Confining the equilibrium size of ¹A₁ in two electrons on charges 3/2, 1 and 1 (equilateral triangle)

Two electrons move in the continuum around fixed point charges: X(1), X(2) and X(3) form an equilateral triangle of side R. In atomic units Ĥ = h₁ + h₂ + 1/r₁₂ + C/R, with h = −∇²/2 − (3/2)/r_X(1) − 1/r_X(2) − 1/r_X(3). Here C/R is the centres' exact repulsion, so C is 1/1 + 2·(3/2)/1 = 4. The point group is C2v, with X(1) at (0, 0, 0.49)R, X(2) at (0, 0.50, −0.37)R and X(3) at (0, −0.50, −0.37)R. E(R) is the lowest level in ¹A₁ (totally symmetric). Where is its minimum, with the shape held fixed?

Bounds are rounded outwards (lower ones down, upper ones up), and each chord's constant term comes from its rounded slope. Gaps and percentages come from the printed numbers, and the gaps are rounded up.

At each size, h is replaced by certified lower bounds on its levels, and 1/r₁₂ by the smaller (Q r₁₂ Q)⁻¹ on a set Q of orbital pairs. That is Bazley's lower bound on E, and it also gives a ρ below the next level. A normalized ψ of K correlated Gaussians gives the upper bound λ, with residual r = (Ĥ − λ)ψ. For a shift c that makes Ĥ + c positive, (Ĥ − E)(Ĥ − ρ)/(Ĥ + c) ≥ 0. This weighted form of Temple's inequality puts E within the gap μ(ρ + c)/(ρ − λ) of λ, for a certified μ ≥ ⟨r|(Ĥ + c)⁻¹|r⟩, rounded up far enough to cover the rounding of λ. An uncertified scan with a small basis locates the well and guides the choice of sizes. At R = 1.77, where ρ = −1.005 and c = 5.941:

K | λ | weighted gap
8 | −1.721 | 0.0235·4.936/0.716 ≤ 0.163
16 | −1.7307 | 0.00513·4.936/0.7257 ≤ 0.0349
32 | −1.73263 | 0.000877·4.936/0.72763 ≤ 0.00595
64 | −1.732964 | 0.000104·4.936/0.727964 ≤ 0.000706
128 | −1.7329995 | 1.06×10⁻⁵·4.936/0.7279995 ≤ 0.0000719
256 | −1.73300301 | 1.29×10⁻⁶·4.936/0.72800301 ≤ 0.00000875

The well's lowest upper bound is U = −1.73300301, at R = 1.77. Other sizes, each with its own c, can do with fewer Gaussians where they lie well above that:

R | Bazley | ρ | K | λ | weighted gap | best lower bound L | seconds
0.5 | 0.6232 | 2.828 | 8 | 0.696 | 0.0214·10.528/2.132 ≤ 0.106 | 0.6232 | 6.2
1.1 | −1.5878 | −0.311 | 16 | −1.5384 | 0.00448·5.653/1.2274 ≤ 0.0207 | −1.5591 | 6.3
1.55 | −1.7542 | −0.865 | 64 | −1.721539 | 9.82×10⁻⁵·4.955/0.856539 ≤ 0.000569 | −1.722108 | 10
1.695 | −1.7613 | −0.963 | 128 | −1.7317913 | 1.01×10⁻⁵·4.878/0.7687913 ≤ 0.0000641 | −1.7318554 | 21
1.748 | −1.7615 | −0.993 | 256 | −1.73287789 | 1.32×10⁻⁶·4.919/0.73987789 ≤ 0.00000878 | −1.73288667 | 66
1.764 | −1.7610 | −1.002 | 256 | −1.73298634 | 1.34×10⁻⁶·4.931/0.73098634 ≤ 0.00000904 | −1.73299538 | 58
1.77 | −1.7607 | −1.005 | 256 | −1.73300301 | 1.29×10⁻⁶·4.936/0.72800301 ≤ 0.00000875 | −1.73301176 | 54
1.785 | −1.7609 | −1.014 | 256 | −1.73298967 | 1.18×10⁻⁶·4.946/0.71898967 ≤ 0.00000812 | −1.73299779 | 68
1.8 | −1.7606 | −1.021 | 256 | −1.73290083 | 1.24×10⁻⁶·4.957/0.71190083 ≤ 0.00000864 | −1.73290947 | 47
1.85 | −1.7574 | −1.042 | 128 | −1.7321032 | 1.04×10⁻⁵·4.796/0.6901032 ≤ 0.0000723 | −1.7321755 | 13
2 | −1.7518 | −1.106 | 128 | −1.7261068 | 1.12×10⁻⁵·4.894/0.6201068 ≤ 0.0000884 | −1.7261952 | 13
2.4 | −1.7182 | −1.225 | 64 | −1.69687 | 0.000120·4.909/0.47187 ≤ 0.00125 | −1.69812 | 10
3.5 | −1.6326 | −1.403 | 64 | −1.61707 | 0.000113·5.055/0.21407 ≤ 0.00267 | −1.61974 | 10
6 | −1.5659 | −1.516 | 8 | −1.551 | 0.0104·5.218/0.035 ≤ 1.551 | −1.5659 | 5.5
10 | −1.6079 | −1.555 | 32 | −1.5758 | 5.76×10⁻⁵·5.645/0.0208 ≤ 0.0157 | −1.5915 | 15

Scaling lengths by R turns R²Ĥ into a kinetic energy plus R times a fixed potential, so R²E is concave and lies above its chords. Between sizes a and b, R²(E − U) is therefore at least its own chord less |U|(R − a)(b − R). Give each size with L > U the reach w = R√((L − U)/|U|), rounded down. By Cauchy–Schwarz, E stays above U between two sizes whose reaches add up to more than the step between them:

R | L − U | w | w + next w, against the step
0.5 | 2.35620301 | 0.583 | 0.931 > 0.6
1.1 | 0.17390301 | 0.348 | 0.47 > 0.45
1.55 | 0.01089501 | 0.122 | 0.1656 > 0.145
1.695 | 0.00114761 | 0.0436 | 0.0579 > 0.053
1.748 | 0.00011634 | 0.0143 | 0.018 > 0.016
1.764 | 0.00000763 | 0.0037 | —
1.77 | −0.00000875 | no reach | —
1.785 | 0.00000522 | 0.00309 | 0.01629 > 0.015
1.8 | 0.00009354 | 0.0132 | 0.0536 > 0.05
1.85 | 0.00082751 | 0.0404 | 0.1654 > 0.15
2 | 0.00680781 | 0.125 | 0.465 > 0.4
2.4 | 0.03488301 | 0.34 | 1.234 > 1.1
3.5 | 0.11326301 | 0.894 | 2.754 > 2.5
6 | 0.16710301 | 1.86 | 4.71 > 4
10 | 0.14150301 | 2.85 | —

For small R, uniting the centres and dropping the electrons' repulsion (1s², charge 7/2) gives E ≥ −12.25 + 4/R, which is at least 1.08 up to R = 0.3. Its reach there is 0.382, and 0.965 > 0.2 joins it to R = 0.5. Over R ≤ 10, then, E is lowest between R = 1.764 and 1.785 (±0.59%), which proves a local minimum. The chords there, rounded down to R²E ≥ 5.42598398 − 6.13295849R and 5.47011164 − 6.15788937R, keep E above −1.7330120 and −1.7330360, so that minimum is in [−1.7330360, −1.73300301]. E is at least −1.5659 at R = 6 and down to −1.5758 or less at 10, so a barrier separates the well from the latter size. Scaling a trial function of kinetic energy T from its own size a gives E(R) ≤ T(a/R)² + (λ − T)(a/R). That is weakest between R = 3.5 and 6, where T = 1.4230 and 1.5649, and keeps E below −1.45 all the way. So the barrier is between 0.16710301 and 0.2830360 high. The minimum is between 0.10800301 and 0.1080360 below separated centres with one 1s electron on a charge 3/2 and one 1s electron on a charge 1 (−9/8 − 1/2 = −1.625), a depth known to ±0.015%. Other ways of breaking up, or of changing shape, may lie lower. Bazley's bounds alone first exceed U at R = 1.1 and 2.4, going outwards.